Local energies of the spin-½ Heisenberg branched chain with a field along z

Each cell n ∈ ℤ has spins aₙ, bₙ and cₙ of length ½ (ħ = 1), and

H = Σₙ [aₙ·cₙ + cₙ·aₙ₊₁ + 0.25 aₙ·bₙ − 0.5 (aᶻₙ + bᶻₙ + cᶻₙ)].

Bound the ground-state energy per cell, e, by Barta's inequality with Jastrow functions.

Bounds are rounded outwards (lower ones down, upper ones and ⟨H⟩ up), but a fraction's decimal after ≈ is rounded to the nearest. Gaps come from the printed bounds.

Turning every aₙ by π about z leaves no positive off-diagonal element. The ground state is then nonnegative, so for any ψ > 0, e is an average of the local energy Hψ/ψ per cell over configurations, and at least its minimum. A pattern lists the sites in the order a₁, b₁, c₁, a₂, … and repeats.

For ψ = 1 the local energy is −0.1875 on ↑↑↑, −1.6875 on ↑↑↓, 0.0625 on ↑↓↑, −1.4375 on ↑↓↓, −1.9375 on ↓↑↑ and −1.5625 on ↑↑↓↑↓↓, and a search of all patterns finds nothing lower than −1.9375.

For ψ = Πₙ u^(bᶻₙ) v^(cᶻₙ), lowering aᶻₙ and raising cᶻₙ multiplies ψ by v; lowering cᶻₙ and raising aᶻₙ₊₁, by v⁻¹; lowering aᶻₙ and raising bᶻₙ, by u.

pattern | local energy | at u = 3, v = 13/12
↑↑↑ | −0.1875 | −0.1875
↑↑↓ | −0.6875 − v | −1.7708
↑↓↑ | 0.1875 − 0.125u | −0.1875
↑↓↓ | −0.3125 − v − 0.125u | −1.7708
↓↑↑ | −0.8125 − 0.125u⁻¹ − v⁻¹ | −1.7772

Each piece of the local energy depends on at most three consecutive spins, so a configuration is a path through overlapping words, and the lowest is a cycle. The table shows a few, including the lowest from a search of them all, the pattern ↓↑↑, so e ≥ −1109/624 ≈ −1.7772.

For ψ = Πₙ u^(bᶻₙ) v^(cᶻₙ) w^(2 bᶻₙcᶻₙ) t^(2 cᶻₙaᶻₙ₊₁), lowering aᶻₙ and raising cᶻₙ multiplies ψ by v w^(2bᶻₙ) t^(−2cᶻₙ₋₁ + 2aᶻₙ₊₁); lowering cᶻₙ and raising aᶻₙ₊₁, by v⁻¹ w^(−2bᶻₙ); lowering aᶻₙ and raising bᶻₙ, by u w^(2cᶻₙ) t^(−2cᶻₙ₋₁).

pattern | local energy | at u = 4, v = 4/5, w = 4/3, t = 2/3
↑↑↑ | −0.1875 | −0.1875
↑↑↓ | −0.6875 − 0.5(vw + vwt²) | −1.4579
↑↓↑ | 0.1875 − 0.125uwt⁻¹ | −0.8125
↑↓↓ | −0.3125 − 0.5(vw⁻¹ + vw⁻¹t²) − 0.125uw⁻¹t | −0.9958
↓↑↑ | −0.8125 − 0.125u⁻¹w⁻¹t − 0.5(v⁻¹w⁻¹ + v⁻¹w⁻¹t²) | −1.5052
↑↑↓↓↑↑ | −0.25 − 0.0625u⁻¹w⁻¹t⁻¹ − 0.25(v⁻¹w⁻¹t⁻² + vwt⁻²) | −1.3949
↑↑↓↓↓↑ | 0.0625 − 0.25(v⁻¹wt⁻² + vwt⁻²) | −1.4750
↑↓↑↓↑↑ | −0.3125 − 0.0625(u⁻¹w⁻¹t + uwt⁻¹) − 0.25(v⁻¹w⁻¹ + v⁻¹w) | −1.4714

With words of five spins, the search finds no cycle below the pattern ↓↑↑, so e ≥ −289/192 ≈ −1.5052.

A matrix-product state of bond dimension 32 gives e ≤ −1.175. Each row below optimizes one factor for every product of z components of its type, but for the conserved total, whose factor affects only ⟨H⟩ and is tuned for that. Distances count places in the order above. The factors printed above were simplified, so a row of the same type can do better. A gap is the distance to −1.175 as a fraction of |e| ≈ 1.175.

products | factors | e ≥ | gap | some lowest patterns | ⟨H⟩ in ψ | time without ⟨H⟩
one site | 2 | −1.775 | 51% | ↑↑↓, ↑↓↓, ↓↑↑ | −0.798 | 0.01 s
pairs, distance ≤ 1 | 5 | −1.469 | 25% | ↑↑↓, ↓↑↑, ↑↑↓↓↑↑ | −0.954 | 0.02 s
pairs, distance ≤ 2 | 8 | −1.266 | 7.7% | ↑↑↓, ↓↑↑, ↑↑↑↓↑↓ | −1.049 | 0.04 s
pairs, distance ≤ 3 | 11 | −1.265 | 7.7% | ↑↑↓, ↓↑↑, ↑↑↑↓↑↓ | −1.077 | 0.2 s
pairs, distance ≤ 4 | 14 | −1.239 | 5.4% | ↑↑↓, ↓↑↑, ↑↑↑↓↑↓ | −1.111 | 0.3 s
pairs, distance ≤ 5 | 17 | −1.222 | 4.0% | ↓↑↑, ↑↑↑↑↑↓↓↑↓, ↑↑↑↑↑↓↓↓↓ | −1.119 | 0.8 s
degree ≤ 4, distance ≤ 2 | 11 | −1.265 | 7.7% | ↑↑↓, ↑↓↑, ↓↑↑ | −1.047 | 0.2 s
degree ≤ 4, distance ≤ 3 | 23 | −1.264 | 7.6% | ↑↑↓, ↓↑↑, ↑↑↑↓↑↓ | −1.112 | 0.8 s

So local energies and that state give −1.222 ≤ e ≤ −1.175. The lower bound comes from the optimized factors of the row “pairs, distance ≤ 5”, by a separate certificate that is not printed. For comparison, locally translation-invariant density matrices on nine spins give e ≥ −1.204 (0.9 s), a gap of 0.029, which is 1.6 times narrower than the 0.047 of local energies. Altogether, with those density matrices, −1.204 ≤ e ≤ −1.175.